Adsorbed layer on the stuffed honeycomb lattice, with a hard core, V₃, V₃′, ε_A and ε_B

The infinite stuffed honeycomb lattice consists of the integer points (x, y), of type A where x − y is divisible by 3 and B elsewhere, with metric R² = x² + xy + y². Each site has an occupation n = 0 or 1, and H = Σ V nᵢnⱼ, counting each pair once, with couplings labelled by symmetry class. No two particles may form a pair of class 1, 1′, 2 or 2′. A particle also costs ε_A on type A and ε_B on type B. The particles model adatoms on the top (A) and hollow (B) sites of a close-packed layer, ignoring any lower symmetry of the substrate.

class | R² | example | pairs per site
1 | 1 | (0,0) to (1,0), A–B | 2
1′ | 1 | (1,0) to (0,1), B–B | 1
2 | 3 | (2,0) to (0,1), B–B | 2
2′ | 3 | (0,0) to (1,1), A–A | 1
3 | 4 | (0,0) to (2,0), A–B | 2
3′ | 4 | (−1,0) to (1,0), B–B | 1

Bound the least energy per site E₀ at each coverage θ from 0 to close packing, for (V₃, V₃′, ε_A, ε_B) = (6, 1, 0, 1), (5, 5, 4, 0), (10, 7, 0, 0), (6, 1, 3, 0), (3, 2, 0, 2) and (6, 6, 0, 5).

With spatial averages θ = ⟨n⟩ and P = ⟨nᵢnⱼ⟩, the energy per site is E = 2V₃P₃ + V₃′P₃′ + (1/3)ε_A θ_A + (2/3)ε_B θ_B. An inequality that holds in every state of a small cluster can be averaged over all the cluster's symmetry images. That makes it a linear constraint on these moments in any configuration, periodic or not. Below, a, b, c, … are the values on a cluster's sites, in order, and brackets give the classes of their pairs. Coexisting domains of two structures attain the chord between their points (θ, E). Kanamori's method proves a chord to be E₀ by writing E minus the chord as a sum of nonnegative terms. Overall θ = (θ_A + 2θ_B)/3.

For (6, 1, 0, 1), E = (2/3)θ_B + 12P₃ + P₃′. A search of periodic cells suggests these structures, with moments (θ_A, θ_B, P₃, P₃′):
I: the empty lattice; (0, 0, 0, 0); θ = 0, E = 0
II: particles only at (0,0), with periods (3,0), (0,3) (9-site √3×√3 cell); (1/3, 0, 0, 0); θ = 1/9, E = 0
III: particles only where x − 2y ≡ 0 mod 7 (21-site √7×√7 cell); (1/7, 1/7, 0, 0); θ = 1/7, E = 2/21
IV: particles only where 4x − y ≡ 1, 11 mod 12 (12-site cell); (0, 1/4, 0, 1/6); θ = 1/6, E = 1/3
V: particles only at (0,0), (2,0), (0,2), with periods (2,2), (−2,4) (12-site 2×2 cell); (1/4, 1/4, 1/4, 1/4); θ = 1/4, E = 41/12

Chord I–II is exact, as E = (2/3)θ_B + 12P₃ + P₃′ ≥ 0.
On the centred hexagon a (1,−1), b (2,−1), c (0,0), d (1,0), e (2,0), f (0,1), g (1,1) [types BAABBBA; ab, ac, ad, ae, af, bc, bd, be, bg, cd, cf, cg, de, df, dg, ef, eg, fg excluded; ag, bf, ce in class 3], the integer N = a+b+c+d+e+f+g has ⟨N⟩ = 3θ_A + 4θ_B and ⟨N²⟩ = 3θ_A + 4θ_B + 6P₃, so (N−1)(N−2) ≥ 0 gives L₁ = 1 − 3θ_A − 4θ_B + 3P₃ ≥ 0.
Chord II–III is exact, as E − (3θ − 1/3) = (1/3)L₁ + 11P₃ + P₃′ ≥ 0.
On the centred hexagon a (1,0), b (2,0), c (0,1), d (1,1), e (2,1), f (0,2), g (1,2) [types BBBABBB; ab, ac, ad, ae, af, bc, bd, be, bg, cd, cf, cg, de, df, dg, ef, eg, fg excluded; ag, bf, ce in 3′], N = a+b+c+d+e+f+g has ⟨N⟩ = θ_A + 6θ_B and ⟨N²⟩ = θ_A + 6θ_B + 6P₃′, so (N−1)(N−2) ≥ 0 gives L₂ = 1 − θ_A − 6θ_B + 3P₃′ ≥ 0.
Chord III–IV is exact, as E − (10θ − 4/3) = L₁ + (1/3)L₂ + 9P₃ ≥ 0.
On the centred triangle a (1,−1), b (1,0), c (2,0), d (0,1) [types BBBB; all pairs excluded], only one particle fits, so L₃ = 1 − 4θ_B ≥ 0.
Chord IV–V is exact, as E − (37θ − 35/6) = 4L₁ + (1/3)L₂ + (3/2)L₃ ≥ 0.
On (0,0), (2,0) [types AB; in class 3], L₄ = ⟨b(1−a)⟩ = θ_B − P₃ ≥ 0.
Also 1/4 − θ = (1/9)L₁ + (5/36)L₃ + (1/3)L₄, so V is close-packed.

So at chemical potential μ the ground state has θ = 1/9 for 0 < μ < 3, θ = 1/7 for 3 < μ < 10 and θ = 1/6 for 10 < μ < 37. A linear program at fixed θ also bounds E₀, starting from the range that the one-site moments leave each term alone (Fréchet's inequalities). The table gives its bound at the θ of II, III, IV and V as larger clusters are admitted, and the worst gap there, relative to |E| = 41/12 of V.

θ | 1/9 | 1/7 | 1/6 | 1/4 | gap
each term alone (Fréchet) | 0 | 0 | 0 | 0 | 100%
plus L on ≤ 4 sites | 0 | 0 | 0 | 0 | 100%
plus L on ≤ 7 sites | 0 | 2/21 | 1/3 | 41/12 | 0

For (5, 5, 4, 0), E = (4/3)θ_A + 10P₃ + 5P₃′. The candidates are:
I: θ = 0, E = 0
VI: particles only at (1,0), with periods (3,0), (0,3) (9-site √3×√3 cell); (0, 1/6, 0, 0); θ = 1/9, E = 0
III: θ = 1/7, E = 4/21
IV: θ = 1/6, E = 5/6
V: θ = 1/4, E = 49/12

Chord I–VI is exact, as E = (4/3)θ_A + 10P₃ + 5P₃′ ≥ 0.
Chord VI–III is exact, as E − (6θ − 2/3) = (2/3)L₂ + 10P₃ + 3P₃′ ≥ 0.
Chord III–IV is exact, as E − (27θ − 11/3) = 2L₁ + (5/3)L₂ + 4P₃ ≥ 0.
Chord IV–V is exact, as E − (39θ − 17/3) = (10/3)L₁ + (5/3)L₂ + (2/3)L₃ ≥ 0.
So θ = 1/9 for 0 < μ < 6, θ = 1/7 for 6 < μ < 27 and θ = 1/6 for 27 < μ < 39. At θ = 1/4 the linear program's bound, with Fréchet's inequalities always kept, drops from 49/12 to 5/6 without L₁ and 17/6 without L₂. No other single L matters there.

For (10, 7, 0, 0), E = 20P₃ + 7P₃′. The candidates are:
I: θ = 0, E = 0
III: θ = 1/7, E = 0
IV: θ = 1/6, E = 7/6
V: θ = 1/4, E = 27/4

Chord I–III is exact, as E = 20P₃ + 7P₃′ ≥ 0.
Chord III–IV is exact, as E − (49θ − 7) = (14/3)L₁ + (7/3)L₂ + 6P₃ ≥ 0.
Chord IV–V is exact, as E − (67θ − 10) = (20/3)L₁ + (7/3)L₂ + L₃ ≥ 0.
So θ = 1/7 for 0 < μ < 49 and θ = 1/6 for 49 < μ < 67. At θ = 1/4 the linear program's bound drops from 27/4 to 0 without L₁ and 5 without L₂. No other single L matters there.

For (6, 1, 3, 0), E = θ_A + 12P₃ + P₃′. The candidates are:
I: θ = 0, E = 0
VI: θ = 1/9, E = 0
IV: θ = 1/6, E = 1/6
V: θ = 1/4, E = 7/2

Chord I–VI is exact, as E = θ_A + 12P₃ + P₃′ ≥ 0.
Chord VI–IV is exact, as E − (3θ − 1/3) = (1/3)L₂ + (1/3)θ_A + 12P₃ ≥ 0.
Chord IV–V is exact, as E − (40θ − 13/2) = 4L₁ + (1/3)L₂ + (13/6)L₃ ≥ 0.
So θ = 1/9 for 0 < μ < 3 and θ = 1/6 for 3 < μ < 40. At θ = 1/4 the linear program's bound drops from 7/2 to 1/2 without L₁ and 13/4 without L₂. No other single L matters there.

For (3, 2, 0, 2), E = (4/3)θ_B + 6P₃ + 2P₃′. The candidates are:
I: θ = 0, E = 0
II: θ = 1/9, E = 0
III: θ = 1/7, E = 4/21
V: θ = 1/4, E = 7/3

Chord I–II is exact, as E = (4/3)θ_B + 6P₃ + 2P₃′ ≥ 0.
Chord II–III is exact, as E − (6θ − 2/3) = (2/3)L₁ + 4P₃ + 2P₃′ ≥ 0.
Chord III–V is exact, as E − (20θ − 8/3) = 2L₁ + (2/3)L₂ ≥ 0.
So θ = 1/9 for 0 < μ < 6 and θ = 1/7 for 6 < μ < 20. At θ = 1/4 the linear program's bound drops from 7/3 to 0 without L₁ and 11/6 without L₂. No other single L matters there.

For (6, 6, 0, 5), E = (10/3)θ_B + 12P₃ + 6P₃′. The candidates are:
I: θ = 0, E = 0
II: θ = 1/9, E = 0
III: θ = 1/7, E = 10/21
VII: particles only where 4x − y ≡ 0, 10 mod 12 (12-site cell); (1/4, 1/8, 1/12, 0); θ = 1/6, E = 17/12
V: θ = 1/4, E = 16/3

Chord I–II is exact, as E = (10/3)θ_B + 12P₃ + 6P₃′ ≥ 0.
Chord II–III is exact, as E − (15θ − 5/3) = (5/3)L₁ + 7P₃ + 6P₃′ ≥ 0.
Chord III–VII is exact, as E − ((79/2)θ − 31/6) = 4L₁ + (7/6)L₂ + (5/2)P₃′ ≥ 0.
On a (2,−1), b (0,0), c (1,0), d (2,0), e (0,1), f (1,1), g (2,1), k (0,2), l (1,2) [types AABBBABBB], add these lines, whose means follow the arrows:
  −(a + b + f) → −3θ_A
  g + k − (c + d + e + l) → −2θ_B
  ae + bd − (ag + bk) → 0, in class 3
  cl → P₃′
  al + bl − (ak + bg) → 0, in a further class 4, with R² = 7
Over 23 allowed states the least sum is −1, so L₅ = 1 − 3θ_A − 2θ_B + P₃′ ≥ 0.
Chord VII–V is exact, as E − (47θ − 77/12) = 4L₁ + (43/24)L₂ + (5/8)L₅ ≥ 0.
So θ = 1/9 for 0 < μ < 15, θ = 1/7 for 15 < μ < 79/2 and θ = 1/6 for 79/2 < μ < 47. At θ = 1/4 the linear program's bound drops from 16/3 to 7/3 without L₁. No other single L matters there.

The searches whose results were kept took 0.09 s, with candidate clusters and inequalities already listed.